Ground-state bootstrap of a loop of three Josephson junctions

Superconducting islands 1 and 2 and the ground, 0, are joined by the junctions 1–0, 1–2 and 2–0 (area 2). A junction of the default area, 1, has capacitance C and Josephson energy 15, in units of e²/2C. H = 4nᵀc⁻¹n + V, where c is the capacitance matrix in units of C, nⱼ = −i ∂/∂φⱼ counts Cooper pairs, with no cut-off, and
  V = −15 cos φ₁ − 30 cos φ₂ − 15 cos(φ₁ − φ₂).
Bound the ground energy E₀ on both sides.

Bounds, including derived ones, are rounded outwards (lower ones down, upper ones up). Gaps and growth factors come from the printed numbers.

Here c = [2, −1; −1, 3], so the charging energy is 2.4n₁² + 1.6n₁n₂ + 1.6n₂². The ground state is invariant under (φ₁, φ₂) → (−φ₁, −φ₂). For an angle θ, write i[H, θ] = 2κm with [θ, m] = i, and V′ = i[m, V]. The stationarity of m sin tθ is the recursion 2κt⟨m cos tθ m⟩ = ⟨V′ sin tθ⟩ − ½κt³⟨cos tθ⟩. For instance, at t = 1:
  θ = φ₁: κ = 2.4, m = (3n₁ + n₂)/3, V′ = 15 sin φ₁ + 10 sin φ₂ + 10 sin(φ₁ − φ₂)
    ⟨m cos θ m⟩ = (75 − 12⟨cos φ₁⟩ + 50⟨cos φ₂⟩ − 75⟨cos 2φ₁⟩ − 50⟨cos(φ₁ + φ₂)⟩ + 50⟨cos(φ₁ − φ₂)⟩ − 50⟨cos(2φ₁ − φ₂)⟩)/48
  θ = φ₁ − φ₂: κ = 2.4, m = (2n₁ − n₂)/3, V′ = 10 sin φ₁ − 10 sin φ₂ + 15 sin(φ₁ − φ₂)
    ⟨m cos θ m⟩ = (75 + 50⟨cos φ₁⟩ + 50⟨cos φ₂⟩ − 12⟨cos(φ₁ − φ₂)⟩ − 50⟨cos(2φ₁ − φ₂)⟩ − 50⟨cos(φ₁ − 2φ₂)⟩ − 75⟨cos(2φ₁ − 2φ₂)⟩)/48
  θ = φ₂: κ = 1.6, m = 0.5n₁ + n₂, V′ = 7.5 sin φ₁ + 30 sin φ₂ − 7.5 sin(φ₁ − φ₂)
    ⟨m cos θ m⟩ = (300 + 75⟨cos φ₁⟩ − 16⟨cos φ₂⟩ − 75⟨cos(φ₁ + φ₂)⟩ + 75⟨cos(φ₁ − φ₂)⟩ − 300⟨cos 2φ₂⟩ − 75⟨cos(φ₁ − 2φ₂)⟩)/64

For a real periodic F, H is the local energy ε = (H exp F)/exp F plus a positive form in the operators ∂ⱼ − ∂ⱼF. Take
  F = 1.3 cos φ₁ + 2.7 cos φ₂ + 1.3 cos(φ₁ − φ₂)
  ∂₁F = −1.3 sin φ₁ − 1.3 sin(φ₁ − φ₂)
  ∂₂F = −2.7 sin φ₂ + 1.3 sin(φ₁ − φ₂)
  ε = −9.888 − 14.688 cos φ₁ − 28.384 cos φ₂ + 2.028 cos 2φ₁ + 2.808 cos(φ₁ + φ₂) − 14.688 cos(φ₁ − φ₂) + 5.832 cos 2φ₂ + 2.704 cos(2φ₁ − φ₂) + 2.808 cos(φ₁ − 2φ₂) + 2.028 cos(2φ₁ − 2φ₂)
A sum of squares proves ε ≥ −49.75, so E₀ ≥ −49.75. With more harmonics,
  F = 1.43 cos φ₁ + 3.74 cos φ₂ − 0.13 cos(φ₁ + φ₂) + 1.43 cos(φ₁ − φ₂) − 0.13 cos 2φ₂ − 0.13 cos(φ₁ − 2φ₂)
  ε = −16.24656 − 14.7608 cos φ₁ − 24.54224 cos φ₂ + 2.30516 cos 2φ₁ + 3.848 cos(φ₁ + φ₂) − 14.7608 cos(φ₁ − φ₂) + 10.65552 cos 2φ₂ − 0.59488 cos(2φ₁ + φ₂) + 3.2448 cos(2φ₁ − φ₂) − 1.46432 cos(φ₁ + 2φ₂) + 3.848 cos(φ₁ − 2φ₂) − 1.5288 cos 3φ₂ + 0.04732 cos(2φ₁ + 2φ₂) + 2.30516 cos(2φ₁ − 2φ₂) + 0.08112 cos(φ₁ + 3φ₂) − 1.46432 cos(φ₁ − 3φ₂) + 0.05408 cos 4φ₂ − 0.59488 cos(2φ₁ − 3φ₂) + 0.08112 cos(φ₁ − 4φ₂) + 0.04732 cos(2φ₁ − 4φ₂)
Now ε ≥ −49.61, so E₀ ≥ −49.61.

At level L, an operator O combines products of up to L of V's exponentials, and of up to L − 1 with one nⱼ. Every state has ⟨O†O⟩ ≥ 0, and the ground state is stationary and has ⟨O†[H, O]⟩ ≥ 0 too. The least and greatest ⟨H⟩ that they allow bound E₀, by exactly checked semidefinite duals. The gap is from the lower bound to the best trial energy, relative to the zero-point energy, E₀ − min V ≈ 10.7.

L | operators | lower, from ⟨O†O⟩ alone | lower | upper | gap | seconds
1 | 9 | −49.74 | −49.71 | none | 0.037 | 0.04
2 | 33 | −49.3173 | −49.31256 | −48.61 | 8.0×10⁻⁵ | 0.2
3 | 75 | −49.31195 | −49.3117109 | −49.3075 | 6.7×10⁻⁷ | 3

Trial states give E₀ ≤ −48.35 (a product state) and E₀ ≤ −49.3117037 (all |nⱼ| ≤ 15). With constraints left out at level 2:

restriction | lower | distance from the best trial energy grows by
only multiples of one term's angle | −49.3129 | ×1.4
⟨O†[H, O]⟩ ≥ 0 only at level 1, stationarity kept | −49.3172 | ×6.4
no product of two exponentials | −49.3211 | ×11
no new operator uses φ₁ | −49.3133 | ×1.9
no new operator uses φ₂ | −49.3143 | ×3.0

The constraints bound other means too. The last two columns are uncertified.

mean of | certified at level 2, with ⟨H⟩ ≤ the trial energy | an optimum of ⟨O†O⟩ ≥ 0 at level 1 | product state
cos φ₁ | [0.89063, 0.89072] | 0.89 | 0.90
cos(φ₁ − φ₂) | [0.89063, 0.89072] | 0.89 | 0.84
cos φ₂ | [0.92663, 0.92667] | 0.93 | 0.93
n₁² | [1.29109, 1.29185] | 1.17 | 1.16
n₁n₂ | [−0.64598, −0.64551] | −0.58 | 0 within 10⁻⁴
n₂² | [1.96332, 1.96382] | 1.82 | 1.78

O = −sin φ₁ − sin(φ₁ − φ₂) has zero mean, ⟨O[H, O]⟩ ≤ 6.483 and ⟨O²⟩ ≥ 0.616, so E₁ − E₀ ≤ 10.525 (diagonalization gives 10.323). With a flux phase of π/2 on junction 1–2 instead, level 2 and a trial state put E₀ in [−42.90044, −42.89988], higher by at least 6.41. With a flux phase of π on junction 1–2 instead, level 2 and a trial state put E₀ in [−27.1441, −27.1359], higher by at least 22.1. The harmonic approximation min V + ½Σω, with min V ≈ −60 and ω ≈ 10.95, 10.95, gives −49.05, which is provably too high.